Weighted cluster bounds for the Hubbard model on a chain with four-rings and three sites per cell at n = 1

Spin-½ electrons move on an infinite one-dimensional lattice with sites A, B and C in each cell. Each cell's bonds, with the far end's cell offset in brackets, are of four types:
  α: A–C
  β: B–C
  γ: A–B(1), B–A(1)
  δ: B–B(1)
Coordination numbers are 3 for A, 5 for B, and 2 for C.

  H = −Σ_bonds t T_ij + Σ_sites (U/2) q_i²,

with T_ij = Σ_σ (c†_iσ c_jσ + h.c.) and q_i = n_i − 1. Here t = 1 and U = 10. There is n = 1 electron per site, and e is the ground-state energy per site. How well do clusters of 2 to 8 sites, and stars, bound e from below?

Bounds are rounded outwards (lower ones down, upper ones up), and levels are rounded down unless marked “about”. Unless stated otherwise, gaps and percentages come from the printed numbers.

Single bonds. Sharing each site's terms equally among its bonds writes H as a sum of two-site operators h.
  α, 1 per cell (1 = A, 2 = C): h = −T_12 + (5/3) q_1² + 2.5 q_2². With N = 0 to 4 electrons the lowest levels are 25/6, 1, 25/12 − (1/12)√1201 ≥ −0.8047, 1 and 25/6.
  β, 1 per cell (1 = B, 2 = C): h = −T_12 + q_1² + 2.5 q_2². The levels are 3.5, 0.5, 1.75 − 0.25√113 ≥ −0.9076, 0.5 and 3.5.
  γ, 2 per cell (1 = A, 2 = B): h = −T_12 + (5/3) q_1² + q_2². The levels are 8/3, 4/3 − (1/3)√10 ≥ 0.2792, 4/3 − (2/3)√13 ≥ −1.0704, 4/3 − (1/3)√10 ≥ 0.2792 and 8/3.
  δ, 1 per cell (1 = B, 2 = B): h = −T_12 + (q_1² + q_2²). The levels are 2, 0, 1 − √5 ≥ −1.2361, 0 and 2.
The minima add, so e ≥ [−0.8047 − 0.9076 + 2 × (−1.0704) − 1.2361]/3 = −1.6964.

Stars. Give each site its own terms and half of each of its bonds. Its neighbours then enter through a single orbital 2, with hopping ½√(Σt²).
  A: Σt² = 3 × 1², so h = −√0.75 T_12 + 5 q_1², with lowest levels 5, 2.5 − √7 ≥ −0.1458, 2.5 − 0.5√37 ≥ −0.5414, 2.5 − √7 ≥ −0.1458 and 5 for N = 0 to 4.
  B: Σt² = 5 × 1², so h = −√1.25 T_12 + 5 q_1², with lowest levels 5, 2.5 − 0.5√30 ≥ −0.2387, 2.5 − 1.5√5 ≥ −0.8542, 2.5 − 0.5√30 ≥ −0.2387 and 5 for N = 0 to 4.
  C: Σt² = 2 × 1², so h = −√0.5 T_12 + 5 q_1², with lowest levels 5, 2.5 − 1.5√3 ≥ −0.0981, 2.5 − 0.5√33 ≥ −0.3723, 2.5 − 1.5√3 ≥ −0.0981 and 5 for N = 0 to 4.
So e ≥ [−0.5414 − 0.8542 − 0.3723]/3 = −0.5893.

Upper bounds come from trial states. Uncorrelated sites, filled at random so as to minimize just the on-site terms, have energy 0. A Hartree–Fock state in a doubled cell (local spins up to 0.48, hardly any net spin) gives e ≤ −0.3174. Matrix-product states of bond dimension 16, 40 and 100 give e ≤ −0.3636, −0.3702 and −0.3715. A gap is the distance from a lower bound to −0.3715, relative to the energy 0.3715 gained over the uncorrelated sites.

Anderson's clusters. Averaging a ground state over the lattice's symmetries keeps its energy and gives equivalent terms equal means. So if a cluster operator h has the same total coefficient, for each type of term, as one cell of H, then 3e = ⟨h⟩, which is at least the lowest level λ of h over all sectors of particle number and Sᶻ. Particle–hole symmetry makes a chemical potential unnecessary. A cluster's means refer to the lowest state of h, or to a mixture if there are several. Several clusters (I, II, …) may share h, and then their λ add. In equal sharing, each of them counts once for every symmetric copy that it has per cell. The table gives the lower bound on e when each total is shared equally, and when the shares are optimized. Sites are named by position, so B1 is site B of cell 1.
row | sites | shape | bonds | largest sector | equal weights | optimized | gap | seconds
(a) | A0 B0 C0; A0 B0 B1 | path; path | 1α 1β; 1γ 1δ | 9 | −1.0967 | −0.9557 | 157% | <0.1
(b) | A0 B0 C0 B1 | 4-ring | 1α 1β 1γ 1δ | 36 | −0.8176 | −0.7719 | 108% | <0.1
(c) | B0 A1 B1 C1 B2 | three 4-rings | 1α 1β 2γ 2δ | 100 | −0.5458 | −0.5438 | 46% | <0.1
(d) | A0 B0 C0 A1 B1 C1 | two 4-rings | 2α 2β 2γ 1δ | 400 | −0.6419 | −0.6419 | 73% | <0.1
(e) | A0 B0 A1 B1 C1 B2 | three 4-rings, one dangling site | 1α 1β 3γ 2δ | 400 | −0.5528 | −0.4745 | 28% | 0.3
(f) | A0 B0 C0 A1 B1 C1 B2 | four 4-rings | 2α 2β 3γ 2δ | 1225 | −0.5228 | −0.4662 | 25% | 2
(g) | A0 B0 A1 B1 C1 A2 B2 | three 4-rings, two dangling sites | 1α 1β 4γ 2δ | 1225 | −0.5399 | −0.4311 | 16% | 1
(h) | B0 A1 B1 C1 A2 B2 C2 B3 | six 4-rings | 2α 2β 4γ 3δ | 4900 | −0.4860 | −0.4480 | 21% | 9
With equal weights (d) and (e) each lose to some smaller cluster. Optimized, (e) with 6 sites beats every equal-weight row. At equal size, optimized (g) beats (f) despite having fewer bonds.

Number the sites as listed, from 1. Row (a) has bonds α 13, β 23 in I and γ 13, δ 23 in II. Its optimized weights round to
  h on I = −T_13 − T_23 + 0.97 q_1² + 0.01 q_2² + 5 q_3².
  h on II = −2 T_13 − T_23 + 4.03 q_1² − 0.07 q_2² + 5.06 q_3².
With 0, 1, 2, … electrons the lowest levels are about 5.98, 0.57, −0.92, −1.081, −0.92, 0.57, 5.98 on I; 9.02, 2.32, −1.787, −1.786, −1.787, 2.32, 9.02 on II. The proved minima give e ≥ [−1.0808 − 1.7868]/3 ≥ −0.9559. A separate certificate, not shown, has less rounded coefficients, and its own minima over all particle numbers give −0.9557.

Row (c) has bonds α 24, β 34, γ 12 25, δ 13 35. Its optimized weights round to
  h = −T_24 − T_34 − 2(T_12 + T_25)/2 − (T_13 + T_35)/2 + 5 q_2² + 2.69(q_1² + q_5²)/2 + 2.31 q_3² + 5 q_4².
The levels are about 15.00, 8.62, 3.63, 1.21, −0.57, −1.631, −0.57, 1.21, 3.63, 8.62, 15.00. The proved minimum gives e ≥ −1.6313/3 ≥ −0.5438.

Row (e) has bonds α 35, β 45, γ 14 23 36, δ 24 46. Its optimized weights round to
  h = −T_35 − T_45 − 0.49 T_14 − 1.51(T_23 + T_36)/2 − (T_24 + T_46)/2 − 0.06 q_1² + 5.06 q_3² + 0.93(q_2² + q_6²)/2 + 4.07 q_4² + 5 q_5².
The levels are about 15.00, 8.58, 3.39, −0.15, −1.07, −1.425, −1.423, −1.425, −1.07, −0.15, 3.39, 8.58, 15.00. The proved minimum gives e ≥ −1.4246/3 ≥ −0.4749. A separate certificate with less rounded coefficients gives −0.4745.

Row (g) has bonds α 35, β 45, γ 14 23 37 46, δ 24 47. In its certificate, h is the sum over rows of the coefficient times the average of the operators.
operators | equal share | mean at equal shares (uncertified) | optimized coefficient, rounded
T_ij on γ bonds, total −2:
  T_14, T_46 | 1/2 | 0.62 | −0.83
  T_23, T_37 | 1/2 | 0.49 | −1.17
q_i² on A, total 5:
  q_1², q_6² | 2/3 | 0.05 | 0.18
  q_3² | 1/3 | 0.11 | 4.82
q_i² on B, total 5:
  q_2², q_7² | 2/3 | 0.06 | 0.5
  q_4² | 1/3 | 0.16 | 4.5
The terms that leave no choice add −T_35 − T_45 − (T_24 + T_47)/2 + 5 q_5².
The levels are about 15.00, 8.64, 3.45, −0.24, −0.88, −1.07, −1.22, −1.293, −1.22, −1.07, −0.88, −0.24, 3.45, 8.64, 15.00. The proved minimum gives e ≥ −1.2933/3 = −0.4311. Equal weights let ⟨T_14⟩ exceed ⟨T_23⟩ by 0.13, and the optimum brings both to about 0.51.

Reweighting (g) gains 0.1088, or 65% of its gap at equal weights. By the unrounded bounds of separate runs, reweighting only q_i² gives 97% of that gain and only T_ij gives 2%.

The gap 0.0596 of (g) splits among the terms of H by the difference of their uncertified means:
term | coefficient per site | mean in the bound | in the best trial state | part of the gap
T_ij on α bonds | −1/3 | 0.49800 | 0.51780 | −0.0066
T_ij on β bonds | −1/3 | 0.44610 | 0.43712 | 0.0030
T_ij on γ bonds | −2/3 | 0.50530 | 0.39058 | 0.0765
T_ij on δ bonds | −1/3 | 0.44438 | 0.33467 | 0.0366
q_i² on A | 5/3 | 0.07414 | 0.06117 | −0.0216
q_i² on B | 5/3 | 0.09977 | 0.08411 | −0.0261
q_i² on C | 5/3 | 0.04726 | 0.04594 | −0.0022

Result: −0.4311 ≤ e ≤ −0.3715, a gap of 16%. The lower bound comes from row (g), as worked above. The best mean-field energy found, −0.3174, is too high by 0.0541 to 0.1137.